Free energy of the Ising model with couplings of both signs on the triangular lattice with two types of bond

The infinite triangular lattice has sites A and B in each cell (x,y). With a bare letter meaning cell 0, the bonds of type 1 are the translates of A–A(0,1), A–B, A–B(0,−1) and B–B(0,1); those of type 2 are the translates of A–B(−1,0) and A–B(−1,−1). Each site has a spin + or −, and δᵢⱼ is 1 for equal spins and 0 otherwise. The Boltzmann weight has a factor 2^δᵢⱼ for each bond of type 1 and (2/3)^δᵢⱼ for each bond of type 2. Up to a shift of the energy's zero, that is H = −ΣJσᵢσⱼ with βJ₁ = 0.347 and βJ₂ = −0.203. Z sums these weights on a box of N sites with free boundaries. Bound p = lim (ln Z)/N, which is −βf per site.

Bounds are rounded outwards (lower ones down, upper ones up). Gaps and percentages come from the printed numbers.

Label sublattices by x mod 2, and give the states +, − independent probabilities (1/26, 25/26) on A₀ and B₀; (25/26, 1/26) on A₁ and B₁. By Gibbs–Bogoliubov, p is at least any state's entropy plus its mean log weight, here 0.1630 + (313/169) ln 2 + 0.0740 ln(2/3), so p ≥ 1.4167.

Order the sites by y, then x, then letter, and write the weight as a product of one factor W per site, which depends on that site and on a few earlier ones, its shield. Summing over the last site turns its W into a number R(shield), and so on backwards, so each site multiplies Z by between min R and max R. Moving a positive factor from some sites in one W to their translates in another leaves p unchanged, and can make R more even. Each site is numbered 0, and its shield 1, 2, … is the first k of its list, but always includes those before the semicolon, with which it interacts.
A: B(−1,0), B(0,−1), A(0,−1), B(−1,−1); B(1,−1), A(1,−1), A(−1,0), B(−2,0), B(2,−1), A(2,−1), A(−2,0)
B: A, B(0,−1); B(1,−1), B(−1,0), A(1,−1), B(2,−1), A(2,−1), A(−1,0), B(−2,0), B(3,−1), A(3,−1)
Shield states are listed up to reversing all spins.

With nothing moved, only the sites that interact with site 0 matter.
A: W = 2^(δ₀₂ + δ₀₃) · (2/3)^(δ₀₁ + δ₀₄), so R(++++) = 16/9 + 1 = 25/9, R(+++−) = R(+−−−) = 8/3 + 2/3 = 10/3, R(++−+) = R(+−++) = 8/9 + 2 = 26/9, R(++−−) = R(+−+−) = 2×4/3 = 8/3, R(+−−+) = 4/9 + 4 = 40/9.
B: W = 2^(δ₀₁ + δ₀₂), so R(++) = 4 + 1 = 5, R(+−) = 2×2 = 4.
Hence 8/3 × 4 ≤ e^(2p) ≤ 40/9 × 5, and 1.183 ≤ p ≤ 1.551.

At k = 2, move factors from 3,4 of A to 0,1 of A; 2,3 of A to 0,1 of B and 1,2 of B to 0,2 of A.
A: W = 2^(δ₀₂ + δ₀₃) · (2/3)^(δ₀₁ + δ₀₄) · (4/5)^(δ₀₁ + δ₂₃ − δ₃₄) · (4/3)^δ₀₂, so R(++++) = 391/135, R(+++−) = 512/225 + 8/15 = 632/225, R(++−+) = 398/135, R(++−−) = 31/9, R(+−++) = 38/9, R(+−+−) = 128/45, R(+−−+) = 64/225 + 64/15 = 1024/225, R(+−−−) = 184/45.
B: W = 2^(δ₀₁ + δ₀₂) · (5/4)^δ₀₁ · (3/4)^δ₁₂, and R = 15/4 + 3/4 = 9/2 always.
Hence 632/225 × 9/2 ≤ e^(2p) ≤ 1024/225 × 9/2, and 1.268 ≤ p ≤ 1.510.

Next, arbitrary moved factors are optimized for each side separately, the lower one by a local search. The upper bound is then the Markov entropy decomposition, which replaces the entropy per site by that of a site given its shield. Gaps are relative to Δ = p − 1.1836, the gain over uniformly random states, which is 0.240 at the midpoint of the best bounds.
k | shield states | p ≥ | p ≤ | gap/Δ | time
2 | 10 | 1.281 | 1.481 | 83% | 0.07 s
3 | 12 | 1.308 | 1.481 | 72% | 0.07 s
4 | 16 | 1.359 | 1.460 | 42% | 0.07 s
5 | 32 | 1.374 | 1.445 | 30% | 0.09 s
7 | 128 | 1.390 | 1.437 | 20% | 0.1 s
9 | 512 | 1.398 | 1.432 | 14% | 0.4 s
11 | 2,048 | 1.404 | 1.430 | 11% | 5 s

Adding B(−1,0) for B at k = 4 divides the gap by 1.7, while adding B(1,−1) for B at k = 3 removes 14% of it. No lower bound in the table beats the product state's, so the result is 1.4167 ≤ p ≤ 1.430. The Bethe approximation, 1.4218, is not excluded by the bounds. At k = 9, the upper bound is 1.551 with nothing moved, no better with one-site factors, 1.435 with pairs, no better with triples and 1.432 with four-site factors, as with all factors.

The local distribution that attains the k = 11 upper bound has, uncertified, ⟨δᵢⱼ⟩ = 0.886 on type 1 and ⟨δᵢⱼ⟩ = 0.134 on type 2, against 0.926 and 0.074 in the product state. With the weight (2/3)^(δᵢⱼ) changed to w^(δᵢⱼ), the bounds on p are these.
w | product state ≥ | k = 9 ≥ | k = 9 ≤
1/3 | 1.393 | 1.247 | 1.395
1/2 | 1.402 | 1.322 | 1.408
3/5 | 1.410 | 1.369 | 1.420
2/3 | 1.416 | 1.398 | 1.432
3/4 | 1.425 | 1.436 | 1.452
4/5 | 1.431 | 1.4588 | 1.4675
7/8 | 1.442 | 1.4936 | 1.4962